Ground-space overlaps and the gap of a qutrit chain with a matrix-product ground state

On an infinite chain with the states |0⟩, |1⟩, |2⟩, Ω has amplitudes ⋯A(s₁)A(s₂)⋯, where
A(0) = [[0,1,0], [0,0,3], [0,0,0]]
A(1) = [[1,0,0], [0,−2,0], [0,0,−1]]
A(2) = [[0,0,0], [2,0,0], [0,2,0]]
In H = Σhᵢ, each h projects 3 adjacent sites on the kernel of their density matrix in Ω. Bound the bulk gap Δ.

All bounds are rounded outwards (lower ones down, upper ones up). Percentages come from the printed bounds.

The entries of A(s₁)A(s₂)A(s₃) give the 3-site states that occur in Ω:
(1,1): −4|012⟩ + 2|021⟩ + 2|102⟩ + |111⟩
(1,2): 6|002⟩ + 4|011⟩ + 2|020⟩ − 2|101⟩ + |110⟩
(1,3): −3|001⟩ − 6|010⟩ + 3|100⟩
(2,1): 12|022⟩ + 8|112⟩ − 4|121⟩ + 4|202⟩ + 2|211⟩
(2,2): −6|012⟩ − 12|021⟩ − 12|102⟩ − 8|111⟩ − 4|120⟩ − 4|201⟩ + 2|210⟩
(2,3): 3|011⟩ + 18|020⟩ + 6|101⟩ + 12|110⟩ + 6|200⟩
(3,1): −4|122⟩ − 8|212⟩ + 4|221⟩
(3,2): 2|112⟩ + 4|121⟩ + 12|202⟩ + 8|211⟩ + 4|220⟩
(3,3): −|111⟩ − 6|120⟩ − 6|201⟩ − 12|210⟩
They span 9 of 27 dimensions. Products of length 2 span all 3×3 matrices and 3 sites have exactly 9 zero-energy states. So on any longer stretch those differ only by their end indices, and Ω is the infinite chain's only one.

Lower bounds. Let εₘ be the least nonzero level of m consecutive terms with open ends. Terms more than 2 apart commute, so their products are ≥ 0, and ‖h‖ ≤ 1. Squaring the block and adding its translates, as Knabe did, then gives Δ ≥ (mεₘ − 2²)/(m − 2), which no length below makes positive. A semidefinite program also finds a γ for which H² − γH splits into positive m-term pieces and positive distant products, so Δ ≥ γ.
m | largest matrix | εₘ ≥ | unknowns in the program | γ | seconds
3 | 51 | 0.6785 | 458 | 0.595 | 0.2
4 | 141 | 0.6584 | – | not run | 0.04
5 | 393 | 0.6619 | – | not run | 0.4

The transfer map E(X) = ΣA(s)XA(s)ᵀ is [[1,1,0], [4,4,9], [0,4,1]] on X₁₁,X₂₂,X₃₃, [[−2,3], [4,2]] on X₁₂,X₂₃ (likewise transposed) and −1 on X₁₃ (likewise transposed). From (x + 4)³(x + 1)²(x − 1)(x − 4)²(x − 9) = 0 its top eigenvalue is λ = 9, with left eigenvector L = diag(4, 8, 9) and right R = diag(1, 8, 4). The next in modulus is 4, so the correlation length is 1.23.

Inner products of n-site ground states are entries of Eⁿ, here block by block:
E²: [[5,5,9], [20,56,45], [16,20,37]]; [[16,0], [0,16]]; 1
E³: [[25,61,54], [244,424,549], [96,244,217]]; [[−32,48], [64,32]]; −1
They fix δ = ‖G_XY G_YZ − G_XYZ‖, where G projects on the zero-energy states of adjacent stretches X, Y, Z. Following Fannes, Nachtergaele and Werner, cover the chain by blocks XY of m terms, s = |X| = |Z| sites apart. Each is at least εₘ(1 − G), and those projectors add up to an operator with gap at least 1 − 2δ. Averaging over the s placements gives Δ ≥ (s/m)εₘ(1 − 2δ):
3+2+3 sites: δ ≤ 0.235, Δ ≥ (3/3)·0.6785·0.53 ≥ 0.359
3+3+3 sites: δ ≤ 0.197, Δ ≥ (3/4)·0.6584·0.606 ≥ 0.299
4+3+4 sites: δ ≤ 0.188, Δ ≥ (4/5)·0.6619·0.624 ≥ 0.330
Nachtergaele's martingale method instead sorts an excitation by the leftmost site Z at which it leaves the ground space. If YZ has n sites and m terms, X is infinite and δ√n < 1, then Δ ≥ εₘ(1 − δ√n)²/m:
∞+4+1 sites: δ ≤ 0.0713, δ√5 ≤ 0.16, Δ ≥ 0.6785·0.84²/3 ≥ 0.159
∞+5+1 sites: δ ≤ 0.0428, δ√6 ≤ 0.105, Δ ≥ 0.6584·0.895²/4 ≥ 0.131
∞+6+1 sites: δ ≤ 0.0143, δ√7 ≤ 0.038, Δ ≥ 0.6619·0.962²/5 ≥ 0.122

One site has density matrix [[40,0,0], [0,37,0], [0,0,40]]/117. A single mode Σₓe^(ikx)(Oₓ − ⟨O⟩)Ω is orthogonal to Ω, so Δ is at most its energy f/S, where f and S are the Fourier sums over all x of ⟨O₀†HOₓ⟩ and of the connected Cₓ = ⟨O₀†Oₓ⟩. Cₓ and S come from unrounded values. Leaving out each O that repeats a bound:
O | ⟨O⟩ | C₀, C₁, C₂ | f | k | S | Δ ≤
|0⟩⟨0| | 40/117 | 0.225, −0.0998, 0.0292 | 0.384 − 0.219 cos k − 0.00313 cos 2k | π | 0.535 | 1.13
|0⟩⟨1| | 0 | 37/117, 64/1053, 526/9477 | 0.3936 + 0.1009 cos k + 0.0002738 cos 2k | 0 | 0.6060 | 0.817
|0⟩⟨2| | 0 | 40/117, 32/351, −32/3159 | 0.670 + 0.400 cos k − 0.0307 cos 2k | π | 16/117 | 1.75
|1⟩⟨0| | 0 | 40/117, 64/1053, 526/9477 | 0.635 + 0.182 cos k + 0.0322 cos 2k | 0 | 0.632 | 1.35
|1⟩⟨1| | 37/117 | 0.216, 40/1521, −0.0117 | 0.512 + 0.217 cos k − 0.0811 cos 2k | π | 128/1053 | 1.76
Optimizing a plane wave of one tensor that replaces the A's on 1, 2, 3, 4 sites (18, 54, 162, 486 parameters, 1 s) gives Δ ≤ 0.646, 0.645, 0.644, 0.643 at k = 0.

So 0.595 ≤ Δ ≤ 0.643, a width of 7.5% of the upper bound. Overlapping blocks reach 56% of the upper bound, and the martingale method 25%.